Is there a complete gap above band 1 of a square lattice with plane group p4mm?

An atom in the infinite continuum has H = −∇² + V with

V = −0.6 (cos x + cos y) − 0.4 (cos 2x cos y + cos x cos 2y).

Lengths are in units of a/2π and energies of (2πħ/a)²/2m, for a square of side a. Reciprocal vectors G = (h, j) have integer entries, and |G|² = h² + j². Bound Δ = min E₂(k) − max E₁(k), over the whole Brillouin zone of the primitive cell.

Bounds are rounded outwards (lower ones down, upper ones up), and squared distances are rounded up. Percentages and bounds on Δ come from the printed numbers, unless marked “before rounding” or “by slope”.

Term by term, V ≥ v = −(0.6×2 + 0.4×2) = −2. Treated as separate oscillators (uncertified), the wells give Δ ≈ 0.80.

well at (in units of π) | per primitive cell | V | curvatures κ | quanta √(2κ) | lowest level
(0, 0) | 1 | −2.00 | 2.60, 2.60 | 2.28, 2.28 | 0.28
(0.29, 1) | 4 | −0.11 | 0.488, 0.975 | 0.988, 1.40 | 1.08

Symmetry and time reversal leave 1/8 of the zone, a triangle with corners Γ = (0, 0), X = (1/2, 0) and M = (1/2, 1/2), where |k|² ≤ 1/2. Plane waves up to a cutoff give upper bounds. On the rest H(k) ≥ d(G) = (|G| − |k|max)² − 2. If every d exceeds 0.9, subtracting Σ V|G⟩⟨G|V/(d − 0.9) over them (Schur) gives a lower matrix, whose levels below 0.9 are lower bounds at every k. Where a coarse search puts the edges, the two matrices give:

G² up to | waves | least d | E₁ at M | E₂ at X
2 | 9 | (√4 − 0.707)² − 2 ≈ −0.3 | ≤ −0.176, no lower bound | ≤ 0.391, no lower bound
5 | 21 | (√8 − 0.707)² − 2 ≈ 2.5 | [−0.301, −0.262] | [0.359, 0.371]
13 | 45 | (√16 − 0.707)² − 2 ≈ 8.8 | [−0.27643, −0.27611] | [0.366673, 0.366737]
29 | 97 | (√32 − 0.707)² − 2 ≈ 22.5 | [−0.276332, −0.276331] | [0.366693, 0.366694]

With 97 waves, the symmetry points and corners show that Δ ≤ 0.367 + 0.277 = 0.644:

k | levels for V = 0 | E₁ | E₂
Γ | 0, 1 (×4) | [−0.382, −0.381] | [0.802, 0.803]
X | 1/4 (×2) | [−0.328, −0.327] | [0.366, 0.367]
M | 1/2 (×4) | [−0.277, −0.276] | [0.451, 0.452]

In between, use that H(k) − |k|² is affine in k. Cut the domain into six cells and freeze the lowest state of each centre. Its energy is at least E₁ and convex in k, so the corners prove E₁ ≤ −0.262:

corners | top Ritz value there
Γ, (1/4, 0), (1/4, 1/4) | −0.360, −0.347, −0.308
(1/4, 0), X, (1/4, 1/4) | −0.345, −0.284, −0.306
(1/4, 1/4), X, (1/2, 1/4) | −0.290, −0.298, −0.287
(1/4, 1/4), (1/2, 1/4), (3/8, 3/8) | −0.311, −0.279, −0.285
(3/8, 3/8), (1/2, 1/4), (1/2, 3/8) | −0.280, −0.293, −0.279
(3/8, 3/8), (1/2, 3/8), M | −0.280, −0.279, −0.262

For E₂, cut the domain afresh, and in each cell add to the lower matrix a large multiple of the projector on the centre's lowest state. That has rank one, so the least eigenvalue μ is still at most E₂. For any point c, μ − |k − c|² is concave in k, so its least value at the corners bounds the whole cell. With rounded entries this gives E₂ ≥ 0.352:

corners | μ there | c | squared distance to c | least difference
Γ, (1/4, 0), (1/4, 1/4) | 0.801, 0.506, 0.509 | (0.25, 0.12) | 0.077, 0.015, 0.017 | 0.491
(1/4, 0), (3/8, 0), (3/8, 1/8) | 0.504, 0.402, 0.412 | (0.38, 0.02) | 0.018, 0.001, 0.012 | 0.400
(1/4, 0), (3/8, 1/8), (1/4, 1/4) | 0.509, 0.407, 0.524 | (3/8, 1/8) | 0.032, 0, 0.032 | 0.407
(1/4, 1/4), X, (1/2, 1/4) | 0.511, 0.356, 0.392 | (0.5, 0.05) | 0.103, 0.003, 0.040 | 0.352
(1/4, 1/4), (1/2, 1/4), M | 0.490, 0.393, 0.406 | (0.5, 0.35) | 0.073, 0.010, 0.023 | 0.383
(3/8, 0), X, (3/8, 1/8) | 0.402, 0.356, 0.412 | X | 0.016, 0, 0.032 | 0.356

Conversely, E₁ ≥ −0.276332 at M and E₂ ≤ 0.366694 at X, so Δ ≤ 0.643026. The slack is the distance to that, as a share of its size. Now bisect the worst cell repeatedly, each half keeping its parent's bound if that is better. Here the corner values and distances aren't rounded. For comparison, the last column uses only that √(E + 2) has slope at most 1 in k, with at least as many cells.

cells | max E₁ ≤ | min E₂ ≥ | Δ ≥ | slack | time | Δ ≥, by slope
1 + 1 | −0.122 | 0.264 | 0.386 | 40% | 9 ms | −1.349
6 + 6 | −0.262 | 0.353 | 0.615 | 4.4% | 70 ms | −0.282
24 + 24 | −0.276331 | 0.366669 | 0.643000 | 0.0040% | 0.3 s | 0.256

So 0.643000 ≤ Δ ≤ 0.643026, and the gap is complete. Before rounding, the cutoff's uncertainty in the two levels behind the upper bound makes up 1.6% of this interval. Discarding the cells whose bounds rule them out puts the maximum within 0.002 of M and the minimum within 0.016 of X, up to symmetry, so the gap is indirect. The oscillator estimate is about 1.2 times the gap.

The same proof at other depths gives:

V scaled by | max E₁ | min E₂ | Δ
0.25 | [0.338, 0.339] | [0.310, 0.311] | [−0.029, −0.027]
0.5 | [0.155, 0.156] | [0.347, 0.348] | [0.191, 0.193]
0.75 | [−0.051, −0.050] | [0.364, 0.365] | [0.414, 0.416]
1 | [−0.276332, −0.276331] | [0.366669, 0.366694] | [0.643000, 0.643026]

The gap opens between 0.25 and 0.5 times this depth.